Particular solutions in a notched pentagon

The vertices are A(0, 0), B(4, 0), C(4, 3), D(3, 2) and E(0, 1), anticlockwise. Enclose the lowest eigenvalues of the continuum −∇² with hard walls.

Bounds are rounded outwards (lower ones down, upper ones up), and the relative error ε is rounded up.

In polar coordinates about a corner, with θ = 0 on the next side and continuous across the polygon, write [ν] = J_ν(2r) sin νθ. If ν is a multiple of 180°/angle, this vanishes on both adjacent sides. The sum u of the terms below solves −∇²u = 2²u exactly, and is fitted to be small on the walls. Every fit starts from an accurate finite-element estimate of the level.

corner | angle | terms | r, θ at (2.8, 1) | value there
A | 90° | 0.19[2] − 0.08[4] | 2.973, 19.7° | −0.0565
B | 90° | 0.39[2] − 0.02[4] | 1.562, 50.2° | 0.1874
C | 45° | −0.03[4] | 2.332, 14.0° | −0.0091
D | 206.57° | 0.93[0.871] + 1.31[1.743] + 0.62[2.614] − 0.21[3.486] + 1.06[4.357] | 1.020, 60.3° | 1.0055
E | 108.43° | −0.08[1.660] + 0.5[3.320] | 2.800, 90.0° | −0.1263

side | u at its midpoint, corner by corner | proved bound on its size along the side
AB | −0.002 + 0.091 − 0.114 = −0.025 | 0.027
BC | 0.021 − 0.123 + 0.081 = −0.021 | 0.029
CD | 0.0199 − 0.0037 − 0.0294 = −0.0132 | 0.016
DE | 0.0567 − 0.0648 + 0.0094 = 0.0013 | 0.020
EA | −0.0104 − 0.0064 + 0.0303 = 0.0135 | 0.020

On the disc of radius 0.85 about (2.8, 1), the angular mean of u is 1.001 J₀(2r), whose square integrates to 1.001²π×0.85²(J₀² + J₁²), with J₀ = 0.398 and J₁ = 0.578 at the rim. So ‖u‖ ≥ 1.05. Then ε = (wall maximum)√area/‖u‖ ≤ 0.029√7/1.05 ≤ 0.074, and Moler–Payne puts a level between 2²/(1 ± ε), in [3.72, 4.32]. It is λ₁, since finite elements prove λ₂ ≥ 6.51. Longer sums, with the wavenumber refitted, give:

terms | relative error ε | lower | upper | time
16 | 0.036 | 3.84 | 4.14 | 0.1 s
24 | 0.0018 | 3.978 | 3.993 | 0.2 s
32 | 0.00017 | 3.9850 | 3.9865 | 0.3 s
40 | 2.8×10⁻⁵ | 3.98563 | 3.98586 | 0.4 s
48 | 8.1×10⁻⁶ | 3.985711 | 3.985777 | 0.4 s

With one corner left out and all 32 terms placed at the others, ε is 0.081 without D (ν = 0.871), 0.0019 without E (ν = 1.660), 0.00014 without C (ν = 4), 8.1×10⁻⁵ without A (ν = 2) and 8.1×10⁻⁵ without B (ν = 2).

Higher levels are enclosed in the same way, and numbered by finite-element bounds on their neighbours.

level | the one before ≤ | the next ≥ | ε, 48 terms | enclosure
2 | 3.99 | 9.60 | 1.3×10⁻⁵ | 6.55308 to 6.55326
3 | 6.56 | 11.7 | 2.6×10⁻⁵ | 9.69996 to 9.70047
4 | 9.71 | 13.8 | 8.8×10⁻⁵ | 11.8851 to 11.8873